Temple's bound by hand for the lowest S level of charges −1, −1, +2 with masses 5, 1, ∞

Particles 1, 2 and 3 have charges −1, −1, +2 and masses 5, 1, ∞, and move in continuous space. With ħ = 1,
H = p₁²/10 + p₂²/2 − 2/r₁ − 2/r₂ + 1/r₁₂,
where r₁ and r₂ are measured from particle 3.
The S sector has L = 0 and even parity. Its continuum starts at E∞ = −10, the 1s energy of the pair (1, 3). Enclose its lowest level E₁ with a single exponential, relative to the binding energy B = E∞ − E₁.

Bounds are rounded outwards (lower ones down, upper ones up). Gaps and the final percentages come from the printed numbers.

The next level. Removing the positive term 1/r₁₂ lowers the first levels to −12 (1s1s), −10.5 (1s2s), −92/9 (1s3s) and −10.125 (1s4s). On 1s1s, 1s2s and 1s3s, r₁₂ has the matrix D ≈ [0.7692, −0.2754, −0.1198; −0.2754, 3.005, −0.9242; −0.1198, −0.9242, 6.752], and by Cauchy–Schwarz 1/r₁₂ is at least the operator that is D⁻¹ on them and 0 elsewhere (Bazley's projection). Adding D⁻¹ to their energies gives [−10.6441, 0.1375, 0.0429; 0.1375, −10.1387, 0.0519; 0.0429, 0.0519, −10.0663], with eigenvalues −10.6804, −10.1481 and −10.0205. 1s4s and the higher states stay put, so, rounding down, E₂ ≥ −10.149. With no level in between, (H − E₁)(H + 10.149) ≥ 0, which is Temple's E₁ ≥ ⟨H⟩ − σ²/(−10.149 − ⟨H⟩) for a state with ⟨H⟩ < −10.149 and variance σ².

An uncorrelated function. Take φ = exp(−10r₁ − 0.3r₂), with θᵢ the angle at particle i:
Hφ/φ = −10.045 − 1.7/r₂ + 1/r₁₂.
Here ⟨1/r₂⟩ = 0.3 and ⟨1/r₁₂⟩ ≈ 0.2995, so ⟨H⟩ ≈ −10.04500 − 0.51000 + 0.29950 = −10.2555. Also ⟨1/r₁₂²⟩ ≈ 0.1782, ⟨1/r₂²⟩ = 0.18 and ⟨1/(r₂r₁₂)⟩ = 1827/10609. The covariances of 1/r₂ and 1/r₁₂ are
[0.09000, 0.08236; 0.08236, 0.08850].
Weighted by the coefficients in Hφ/φ, the diagonal gives 0.2601 + 0.0885 and the cross terms −0.2800, so σ² ≈ 0.0686. Subtracting 0.0686/0.1065 gives −10.900 ≤ E₁ ≤ −10.2555.

For scale, a separate calculation with 111 Hylleraas terms gives −10.52323 ≤ E₁ ≤ −10.52305, whose upper end gives B ≈ 0.523. These are several choices of exp(−αr₁ − βr₂ + γr₁₂), some tuned on a coarse grid:
choice | α, β, γ | E₁ ≤ | σ² | E₁ ≥ | gap/B
hydrogenic | 10, 2, 0 | −10.101 | 3.10 | none, as ⟨H⟩ > −10.149 | –
tuned for ⟨H⟩ at γ = 0 | 10, 1, 0 | −10.5157 | 0.3998 | −11.606 | 2.1
tuned for Temple at γ = 0 | 10, 0.3, 0 | −10.2555 | 0.0686 | −10.900 | 1.2
tuned for ⟨H⟩ | 10, 1.2, 0.15 | −10.519 | 0.288 | −11.298 | 1.5
tuned for Temple | 10, 0.3, 0 | −10.2555 | 0.0686 | −10.900 | 1.2
exact cusps | 10, 2, 5/6 | −10.458 | 0.883 | −13.32 | 5.5

One more term, ψ = (1 + t f) exp(−10r₁ − 0.3r₂), with t chosen for the lower bound:
f | t | E₁ ≤ | σ² | E₁ ≥ | gap/B
(r₁₂ − r₂) | 0.023 | −10.2555 | 0.06785 | −10.893 | 1.2
The table leaves out f = r₁₂, r₁₂², r₁r₂ cos θ₃, (r₁ − r₂)², r₁r₂, r₁, r₂ and r₂², each of which removes under 3% of the lower bound's error. For f = (r₁₂ − r₂), in Lehmann's form, E₁ ≥ −10.149 + ‖(H + 10.149)ψ‖²/⟨ψ|H + 10.149|ψ⟩ ≈ −10.149 − (0.07992 − 0.06187t + 1.362t²)/(0.1065 + 0.005154t − 0.1006t²), which at t = 0.023 is at least −10.893.

Measured from −10.52305, that function's upper bound is 51% of B higher and its lower bound 71% lower, against 280% without repulsion. Bazley's small matrix itself gives E₁ ≥ −10.681, which is 30% lower, and so beats every Temple bound from these one- and two-term functions.